Two bosons and an impurity in a one-dimensional trap

Two identical bosons A of mass 4 and an atom B of mass 1 move on a continuous line, each in a harmonic trap with ħ = ω = 1. Pairs repel by gδ(x − x′), with g(AA) = 0.5 and g(AB) = 2. E is the second level of odd parity of the internal motion, without the centre of mass's ½.

Bounds are rounded outwards (lower ones down, upper ones up). Gaps come from the printed numbers.

In mass-scaled coordinates this is a plane oscillator, where a pair of reduced mass μ makes a δ line of strength γ = g√μ: 0.5√2 = 0.70711 for AA and 2√(4/5) = 1.7889 for AB. Each ordering fills a wedge of angle φ, with cos²φ = 2 × (4/5)/4² = 1/10 (71.565°) for AAB and cos²φ = (4/5) × (4/5)/1² = 16/25 (36.870°) for ABA. Free levels are 2, 4, 4, 6, 6, 6, 8, 8, …, and hard cores on all three pairs give 3 + 180°/71.565° in AAB, so 4 ≤ E ≤ 5.516.

In the free states with (3, 0) and (1, 2) quanta along and across AA, √π V = 0.70711 × [[1, 0], [0, 1/2]] + 2 × 1.7889 × [[49/400, −0.1169], [−0.1169, 31/80]] ≈ [[1.145, −0.418], [−0.418, 1.740]], with eigenvalues 0.929 and 1.956, so first order estimates 4 + 0.929/√π = 4.524.

Weinstein weakens each line by letting it act on only n Hermite modes. With G their free resolvent, each negative eigenvalue of 1/γ + G(ε) is a level lifted above ε. Take ε = 4.06 and the mode x exp(−x²/2), which leaves 2.56 for the motion across. On one line G = Γ(−1.03)/2Γ(−0.53) = −4.6342. Between lines whose directions differ by θ, √π G = Σⱼ C(2j, j) 4⁻ʲ cos²ʲ⁻¹θ (cos²θ − 2j sin²θ)/(2j + 2 − ε):
AA and AB, θ = 71.565°: √(1/10) × [−1/2.06 + (17/20)/0.06 − (21/160)/1.94 − (53/3200)/3.94 − 0.00194/5.94 + …], so the whole series gives G = 2.4280
AB and the other AB, θ = 180° − 36.870°: −√(16/25) × [−1/2.06 + (1/25)/0.06 − (24/125)/1.94 − (608/3125)/3.94 − 0.161/5.94 + …], so G = 0.0144.
On AA and the normalized sum of the AB modes (whose coupling to AA gains √2), 1/γ + G = [[1.4142 − 4.6342, 3.4337], [3.4337, 0.5590 − 4.6342 + 0.0144]], with eigenvalues −7.10 and −0.181. Of three free levels under 4.06, one can stay, so E ≥ 4.06. At 4.11, [[−1.072, 1.811], [1.811, −1.780]] lifts one of three, too few.

Rayleigh–Ritz with polynomials in each wedge's polar coordinates gives upper bounds. Gaps are relative to the shift from 4, about 0.394.
n | trial functions | lower | upper | gap | time
1 | hard cores | 4.06 | 5.52 | 371% | 70 ms
2 | 12 | 4.39 | 4.78 | 99% | 80 ms
4 | 40 | 4.39432 | 4.39444 | 0.030% | 80 ms
8 | 84 | 4.394392 | 4.394404 | 0.0030% | 0.12 s
16 | 180 | 4.3944013 | 4.3944032 | 0.00048% | 0.23 s
32 | 288 | 4.39440279 | 4.39440312 | 8.4×10⁻⁵% | 0.57 s
So 4.39440279 ≤ E ≤ 4.39440312. Eight modes give 4.095 without AA (whose trial ⟨V⟩ is 0.227) and 4.187 without AB (whose trial ⟨V⟩ is 0.072).

The same methods enclose the other low levels of this symmetry.
level | free | bounds (lower at n = 8) | all cores hard
lowest | 2 | [2.451212, 2.451217] | 1 + 180°/71.565° ≈ 3.515 in AAB
third | 4 | [4.689415, 4.689417] | 1 + 360°/71.565° ≈ 6.030 in AAB
fourth | 6 | [6.356278, 6.356299] | 5 + 180°/71.565° ≈ 7.515 in AAB
fifth | 6 | [6.647221, 6.647224] | 3 + 360°/71.565° ≈ 8.030 in AAB
sixth | 6 | [6.904219, 6.904222] | 1 + 540°/71.565° ≈ 8.546 in AAB

Scaling all couplings:
g(AA), g(AB) | lower at n = 16 | upper
0.05, 0.2 | 4.0507297 | 4.0507298
0.25, 1 | 4.2247285 | 4.2247289
1, 4 | 4.6364066 | 4.6364134
5, 20 | 5.228162 | 5.228199